The spinless Salpeter equation for a particle of mass 5 in a harmonic trap with a Gaussian plug

In the continuum in three dimensions (ħ = c = 1), H = √(p² + 25) + V(r), with V = r²/2 + 5e^(−2r²). Bound the lowest level E for ℓ = 0, 1 and 2. Gaps are relative to the kinetic energy, without the rest mass.

Bounds are rounded outwards (lower ones down, upper ones up). Gaps come from the printed numbers.

Two local substitutes for the root give lower bounds. One is Herbst's inequality, which in the sector ℓ is |p| ≥ C/r with C = 2Γ(ℓ/2 + 1)²/Γ(ℓ/2 + ½)². It's applied after √(p² + 25) ≥ s|p| + 5√(1 − s²) for any s in [0, 1]. The other uses that the square root is operator monotone: for any φ(r), 25 + p² ≥ M = 25 + φ′ + (2ℓ + 2)φ/r − φ², so H ≥ V + √M if M ≥ 0. From above, the root lies below each tangent (25 + p² + μ²)/(2μ), which gives a Schrödinger operator, and Ritz's method can take it exactly in momentum space. All bounds are proved in interval arithmetic. Brackets show the gap to the best bound on the other side.

For ℓ = 0, where the kinetic energy is about 0.249 (uncertified):
- With C = 2/π and s = 0.11, V + 0.11C/r ≥ 1.0559, with its minimum at r ≈ 1.2, and the mass adds about 4.9697, so E ≥ 6.025 (192%).
- φ = 5r/√(25 + r²) gives M = 25 + 15/√(25 + r²) − 25r²/(25 + r²) − 5r²/(25 + r²)^(3/2) and E ≥ 6.136 (147%), tightest at r ≈ 1.3.
- φ = 5r/√(25 + r²) − 8r e^(−2r) gives M = 25 + 15/√(25 + r²) − 25r²/(25 + r²) − 5r²/(25 + r²)^(3/2) − 24e^(−2r) + 16r e^(−2r) + 80r²e^(−2r)/√(25 + r²) − 64r²e^(−4r) and E ≥ 6.229 (110%), tightest at r ≈ 1.2.
- The best φ solves a Klein–Gordon problem: a validated node count shows 25 + p² ≥ max(6.4997 − V, 0)², so E ≥ 6.4997 (1.3%).
- The nonrelativistic tangent μ = 5 adds 5 to the level of p²/10 + V, at most 1.51835, so E ≤ 6.5184 (7.5%).
- The tangent μ = 5.25 adds about 5.00595 to the level of p²/10.5 + V, at most 1.50639, so E ≤ 6.5124 (5.1%).
- The radial function e^(−1.2r) has ⟨V⟩ ≈ 2.10387 and ⟨p²⟩ = 1.44, so Jensen's inequality would put its kinetic term below 5.14199. Its momentum density, ∝ p²/(p² + 1.44)⁴, gives about 5.13749, so E ≤ 7.2414 (298%).
- Polynomials of 4, 6 and 8 terms times e^(−5r) give E ≤ 6.6633, 6.5154 and 6.5030 (1.6 s).
So 6.4997 ≤ E ≤ 6.5030, a gap of 1.3%.

For ℓ = 1, where the kinetic energy is about 0.379 (uncertified):
- With C = π/2 and s = 0.25, V + 0.25C/r ≥ 1.3142, with its minimum at r ≈ 1.3, and the mass adds about 4.8412, so E ≥ 6.155 (125%).
- φ = 37r/(25 + r²) gives M = 25 + 185/(25 + r²) − 1443r²/(25 + r²)² and E ≥ 6.353 (73%), tightest at r ≈ 1.3.
- φ = 80r/(25 + r²) − 2.7r/√(0.25 + r²) gives M = 25 − 13.5/√(0.25 + r²) − 7.29r²/(0.25 + r²) + 400/(25 + r²) + 2.7r²/(0.25 + r²)^(3/2) + 432r²/((25 + r²)√(0.25 + r²)) − 6560r²/(25 + r²)² and E ≥ 6.462 (44%), tightest at r ≈ 1.3.
- The best φ gives E ≥ 6.6286 (0.47%).
- The nonrelativistic tangent μ = 5 adds 5 to the level of p²/10 + V, at most 1.65328, so E ≤ 6.6533 (6.5%).
- The tangent μ = 5.38 adds about 5.01342 to the level of p²/10.76 + V, at most 1.62586, so E ≤ 6.6393 (2.8%).
- The radial function r e^(−1.9r) has ⟨V⟩ ≈ 1.74463 and ⟨p²⟩ = 3.61, so Jensen's inequality would put its kinetic term below 5.34884. Its momentum density, ∝ p⁴/(p² + 3.61)⁶, gives about 5.33799, so E ≤ 7.0827 (120%).
- Polynomials of 4, 6 and 8 terms times r e^(−8r) give E ≤ 7.5457, 6.7133 and 6.6304 (1.9 s).
So 6.6286 ≤ E ≤ 6.6304, a gap of 0.47%.

For ℓ = 2, where the kinetic energy is about 0.582 (uncertified):
- With C = 8/π and s = 0.36, V + 0.36C/r ≥ 1.7189, with its minimum at r ≈ 1.3, and the mass adds about 4.6648, so E ≥ 6.383 (81%).
- φ = 48r/(25 + r²) gives M = 25 + 336/(25 + r²) − 2400r²/(25 + r²)² and E ≥ 6.646 (35%), tightest at r ≈ 1.4.
- φ = 55r/(25 + r²) − 5r e^(−2r) gives M = 25 + 385/(25 + r²) − 3135r²/(25 + r²)² − 35e^(−2r) + 10r e^(−2r) + 550r²e^(−2r)/(25 + r²) − 25r²e^(−4r) and E ≥ 6.718 (23%), tightest at r ≈ 1.4.
- The best φ gives E ≥ 6.8504 (0.26%).
- The nonrelativistic tangent μ = 5 adds 5 to the level of p²/10 + V, at most 1.89373, so E ≤ 6.8938 (7.5%).
- The tangent μ = 5.58 adds about 5.03014 to the level of p²/11.16 + V, at most 1.83067, so E ≤ 6.8609 (1.8%).
- The radial function r² e^(−2.4r) has ⟨V⟩ ≈ 1.63762 and ⟨p²⟩ = 5.76, so Jensen's inequality would put its kinetic term below 5.54617. Its momentum density, ∝ p⁶/(p² + 5.76)⁸, gives about 5.53035, so E ≤ 7.1680 (55%).
- Polynomials of 4, 6 and 8 terms times r² e^(−8r) give E ≤ 7.3894, 6.8745 and 6.8519 (1.8 s).
So 6.8504 ≤ E ≤ 6.8519, a gap of 0.26%.

The step from ℓ = 0 to ℓ = 1 is therefore between 0.1256 and 0.1307.